Choosing moments to bound the energy of a seven-site cluster with 10 bonds in the Hubbard model

The seven sites have one orbital each, and the 10 bonds are 1–2–3–4, 5–6–7, 1–4, 1–5, 1–6, 3–5 and 3–7. The Hamiltonian is H = −t Σ hᵢⱼ + U Σ nᵢ↑nᵢ↓, where hᵢⱼ = Σσ (c†ᵢσ cⱼσ + h.c.) hops along a bond. Here t = −1 and U = 3, so energies are in units of |t|.

E₀ is the lowest energy of this finite lattice model with seven electrons. Which of 11 families of constraints raise a lower bound on it most cheaply?

Bounds are rounded outwards (lower ones down, upper ones up). Unless stated otherwise, gaps and percentages come from the printed numbers.

The one-electron levels are −2.572, −1.741, −0.251, 0, 0.677, 0.874 and 3.012, so seven free electrons leave an open shell, with one in the orbital at 0, at a total of −9.13. With the interaction, the best determinant found gives E₀ ≤ −4.6703, and a Lanczos vector of spin 1/2 over 1225 determinants gives E₀ ≤ −5.1706. Their difference, 0.5003, serves as the correlation energy.

A ground state chosen with total Sᶻ = ½ makes the matrix ⟨A†B⟩ positive semidefinite for A, B in any list of operators, and has ⟨A†(Σnᵢ − 7)⟩ = ⟨A†(Sᶻ − ½)⟩ = 0, so the least ⟨H⟩ under these conditions is a lower bound. The first list has 1, cᵢσ, nᵢ, nᵢ↑nᵢ↓, cᵢ↑cᵢ↓, the spins Sᵢ and their adjoints. Averaging over the symmetry (2↔4) leaves 223 unknown moments, and the bound is −8.8190. No state has the optimal moments found. They make site 3 empty, single and double with probabilities p₀ = 0.000, p₁ = 1.000 and p₂ = 0.000, for which Cauchy–Schwarz limits √(⟨h₂₃⟩² + ⟨h₃₄⟩² + ⟨h₃₅⟩² + ⟨h₃₇⟩²) to √(8p₁)(√p₀ + √p₂) = 0.00, yet they have √(0.913² + 0.913² + 0.042² + 1.440²) = 1.93.

At site 5 the equations of motion are
  [c₅↑, H] = c₁↑ + c₃↑ + c₆↑ + 3n₅↓c₅↑,
  [n₅↓c₅↑, H] = 3n₅↓c₅↑ + (n₅↓c₁↑ − S⁻₅c₁↓ + c†₁↓c₅↑c₅↓) + (n₅↓c₃↑ − S⁻₅c₃↓ + c†₃↓c₅↑c₅↓) + (n₅↓c₆↑ − S⁻₅c₆↓ + c†₆↓c₅↑c₅↓).
They suggest some of these 11 candidates, each taken together with adjoints, spin-rotated images and i ↔ j:
- Hubbard operators: nᵢ↓cᵢ↑ on the 7 sites
- bond hops: c†ᵢσ cⱼσ′ on the 10 bonds
- bond pairs: cᵢσ cⱼσ′ on the 10 bonds
- spin-dressed electrons: Sᶻᵢcⱼ↑ + S⁻ᵢcⱼ↓ on the 10 bonds
- charge-dressed electrons: nᵢcⱼ↑ on the 10 bonds
- pair-dressed holes: c†ⱼ↓cᵢ↑cᵢ↓ on the 10 bonds
- electron triples: cᵢ↑cᵢ↓cⱼ↑ on the 10 bonds
- spin twists: Sᵢ×Sⱼ on the 10 bonds
- distant spin dressings: Sᶻᵢcₖ↑ + S⁻ᵢcₖ↓ on the 11 pairs i, k two bonds apart
- distant charge dressings: nᵢcₖ↑ on the 11 pairs i, k two bonds apart
- two-site density matrices: ρ ⪰ 0 on the 10 bonds

Each round tries every candidate left. The table gives the share of the remaining gap that it closes, and in brackets the moments that it adds. Of those that close at least 2% and a third of the round's largest share, the best per added moment is kept. A row ends when its family is kept, and too large means over 3500 moments. Nothing tried in round 6 reaches 2%, so we stop there. Figures for sets whose bounds aren't printed use unrounded values.

candidate | round 1 | round 2 | round 3 | round 4 | round 5 | round 6
Hubbard operators | 77% (94)
bond hops | 58% (574) | 1% (542) | 8% (418) | 1% (335) | 1% (255) | 1% (241)
bond pairs | 45% (284) | 0% (252) | 0.1% (206) | 0% (206) | 0% (174) | 0% (174)
spin-dressed electrons | <0.1% (438) | 61% (520)
charge-dressed electrons | 50% (390) | 12% (466) | 8% (737) | 8% (918)
pair-dressed holes | 35% (354) | 5% (458) | 8% (751) | 8% (950) | too large | too large
electron triples | 0% (362) | 0% (330) | 0.1% (298) | 0.1% (298) | 0% (266) | 0% (266)
spin twists | 0% (109) | 0% (109) | 3% (93) | 0% (62) | 0% (62) | 0% (62)
distant spin dressings | 0% (431) | 37% (504) | 66% (850)
distant charge dressings | 19% (395) | 8% (453) | 6% (831) | 8% (935) | 20% (577)
two-site density matrices | 35% (48) | 0.1% (0) | 1% (0) | 0.3% (0) | 0% (0) | 0% (0)

round | added | moments | largest block | seconds for the kept set | E₀ ≥ | gap/correlation energy
1 | Hubbard operators | 317 | 17 | 0.1 | −6.0115 | 168%
2 | spin-dressed electrons | 837 | 28 | 0.5 | −5.5023 | 66%
3 | distant spin dressings | 1687 | 43 | 3.3 | −5.2838 | 23%
4 | charge-dressed electrons | 2605 | 59 | 9.3 | −5.2748 | 21%
5 | distant charge dressings | 3182 | 68 | 30 | −5.2538 | 17%

The spin-dressed electrons work together with the Hubbard operators: they raise the bound by under 0.001 in round 1, but by 0.5092 in round 2. Once the Hubbard operators are in, the gain from bond hops falls from 2.127 to 0.005. Leaving one family out of the final set multiplies its gap by 4.1 (Hubbard operators), 3.7 (spin-dressed electrons), 3.0 (distant spin dressings), 1.25 (charge-dressed electrons) and 1.25 (distant charge dressings).

Here are some uncertified moments of the optima found, beside the symmetry-averaged trial state's. Spin correlations are left out where the energy needn't fix them yet.

moment | round 1 | round 2 | round 5 | trial state
⟨n₁⟩ | 1.011 | 0.998 | 1.010 | 1.012
⟨n₂⟩ | 1.002 | 0.992 | 0.966 | 0.955
⟨n₃⟩ | 0.970 | 0.961 | 0.975 | 0.977
⟨n₅⟩ | 1.026 | 1.072 | 1.114 | 1.138
⟨n₆⟩ | 1.002 | 1.023 | 1.033 | 1.035
⟨n₁↑n₁↓⟩ | 0.131 | 0.137 | 0.151 | 0.158
⟨n₂↑n₂↓⟩ | 0.069 | 0.081 | 0.079 | 0.078
⟨n₃↑n₃↓⟩ | 0.111 | 0.119 | 0.130 | 0.136
⟨n₅↑n₅↓⟩ | 0.101 | 0.160 | 0.196 | 0.218
⟨n₆↑n₆↓⟩ | 0.118 | 0.146 | 0.154 | 0.160
⟨h₁₂⟩ | −0.762 | −0.773 | −0.766 | −0.768
⟨h₁₅⟩ | −0.765 | −0.804 | −0.937 | −0.993
⟨h₁₆⟩ | −0.820 | −0.628 | −0.443 | −0.366
⟨h₂₃⟩ | −0.813 | −0.793 | −0.807 | −0.819
⟨h₃₅⟩ | −0.494 | −0.401 | −0.230 | −0.174
⟨S₁·S₂⟩ | – | −0.245 | −0.178 | −0.175
⟨S₁·S₅⟩ | – | −0.173 | −0.202 | −0.224
⟨S₁·S₆⟩ | – | −0.074 | 0.028 | 0.058
⟨S₂·S₃⟩ | – | −0.255 | −0.202 | −0.206

The mean occupations per one-electron orbital, each rounded on its own, are:

level | round 1 | round 2 | round 5 | trial state
−2.572 | 1.965 | 1.924 | 1.921 | 1.923
−1.741 | 1.919 | 1.884 | 1.851 | 1.843
−0.251 | 1.251 | 1.396 | 1.562 | 1.640
0.000 | 1.085 | 1.140 | 1.025 | 1.000
0.677 | 0.449 | 0.348 | 0.296 | 0.266
0.874 | 0.303 | 0.256 | 0.276 | 0.256
3.012 | 0.029 | 0.052 | 0.068 | 0.072

With the multipliers checked in interval arithmetic, the families kept give −5.2538 ≤ E₀ ≤ −5.1706. For other values of U, here is the bracket with the first list and Hubbard operators, and the share of it that one more family closes.

U | −8 | −2 | 1 | 2 | 4 | 8 | 16
E₀ ≤ | −28.341 | −12.965 | −7.557 | −6.232 | −4.373 | −2.661 | −1.447
E₀ ≥ | −29.957 | −13.517 | −7.728 | −6.763 | −5.390 | −3.699 | −2.155
bond hops | 0% | 0.5% | 2% | 2% | 0.3% | 0.2% | 0.2%
bond pairs | 0% | 0% | 0% | 0% | 0% | 0% | 0%
spin-dressed electrons | 7% | 12% | 64% | 63% | 61% | 68% | 75%
charge-dressed electrons | 27% | 27% | 26% | 16% | 11% | 11% | 9%
pair-dressed holes | 17% | 20% | 16% | 8% | 4% | 4% | 3%
electron triples | 0% | 0% | 0% | 0% | 0% | 0% | 0%
spin twists | 0% | 0% | 0% | 0% | 0% | 0% | 0%
distant spin dressings | 12% | 25% | 57% | 45% | 34% | 27% | 15%
distant charge dressings | 20% | 28% | 22% | 12% | 6% | 2% | 0.5%
two-site density matrices | 12% | 3% | 0% | 0.1% | 0.2% | 0.3% | 1%